Lower bounds from smaller clusters, for charges (+3, −1, −1, −1) of masses (∞, 3, 1, 1)

Four point charges move in continuous three-dimensional space, with H = Σ pᵢ²/2mᵢ + Σᵢ<ⱼ qᵢqⱼ/rᵢⱼ and ħ = 1. Particles 1 to 4 have charges +3, −1, −1, −1 and masses ∞, 3, 1, 1. E is the bottom of the spectrum, with identical particles symmetric in space. Labels such as 12 name groups of particles. Bound E by splitting H.

Bounds are rounded outwards (lower ones down, upper ones up). Gaps, and percentages of them, come from the printed numbers.

If H is split into pieces, E is at least the sum of their ground energies. An attraction −g/r with kinetic energy νk²/2, where the momentum k is conjugate to the separation, has the ground energy −g²/(2ν). An isolated pair has ν = 1/mᵢ + 1/mⱼ:
attracting pairs | g | ν | energy alone
12 | 3 | 1/3 | −13.5
13, 14 | 3 | 1 | −4.5

Drop the repulsions (23, 24, 34) and divide each particle's kinetic energy equally among its attractions. Rounded down, the pairs get ν₁₂ = 1/3; ν₁₃ = ν₁₄ = 1, so E ≥ −½[9/(1/3) + 2 × 9/1] = −22.500. Letting each k mix in the other particles' momenta was found to gain under 2%.

A triple can also keep part of a repulsion. Each takes a positive part of the kinetic form, which fixes its three ν (rounded here, with their shares of the isolated values; the rest of each is spent in triples that lack that pair). Its energy is at least inf (hφ)/φ for its Hamiltonian h and any φ > 0 (Barta). Here log φ is a polynomial of 255 terms in compactified distances, and Bernstein expansions verify the infimum. With optimized shares:
123 (and likewise 124): potential −1.5/r₁₂ − 1.56/r₁₃ + 1/r₂₃, with ν₁₂ = 0.1667 (50%), ν₁₃ = 0.3983 (40%), ν₂₃ = 0.5315 (40%). Its pair 12 alone would have −6.749, and the triple is above −7.2633.
134: potential −1.44/r₁₃ − 1.44/r₁₄ + 1/r₃₄, with ν₁₃ = 0.5996 (60%), ν₁₄ = 0.5996 (60%), ν₃₄ = 1.1157 (56%). Its pair 13 alone would have −1.729, and the triple is above −2.2088.
So E ≥ −2 × 7.2633 − 2.2088 ≥ −16.736.

From above, 200 correlated Gaussians give E ≤ −16.637, in ball arithmetic. Relative to that energy:
pieces | E ≥ | gap | seconds
pairs, equal shares | −22.500 | 35% | –
triples | −16.736 | 0.60% | 32
Thus −16.736 ≤ E ≤ −16.637, from the row for triples. Triples close 98% of the gap that pairs leave.

The rest is uncertified. The triples' own trial energies add up to −16.689, so up to about 47% of their gap comes from bounding them, and the rest from the splitting. With the repulsions dropped, the best triples would give about −22.5. In the Gaussian state the repulsion is 3.40 (23, 24) and 1.03 (34), or 76% of the pairs' gap of 5.863. Each triple's mean in that state exceeds its bound. The last column is the loss, relative to |E|, of the best splitting without that triple and its copies.
triple | mean | excess, over all copies | loss without it
123 (×2) | −7.2263 | 0.0740 | 25%
134 | −2.1845 | 0.0243 | 6.9%

The relaxations' optimal ⟨1/r⟩, beside the Gaussian state's:
pairs | coupling | triples' optimum | Gaussians
12 | −3 | 8.8 | 8.86
13, 14 | −3 | 1.9 | 1.85
23, 24 | +1 | 1.7 | 1.70
34 | +1 | 0.97 | 1.03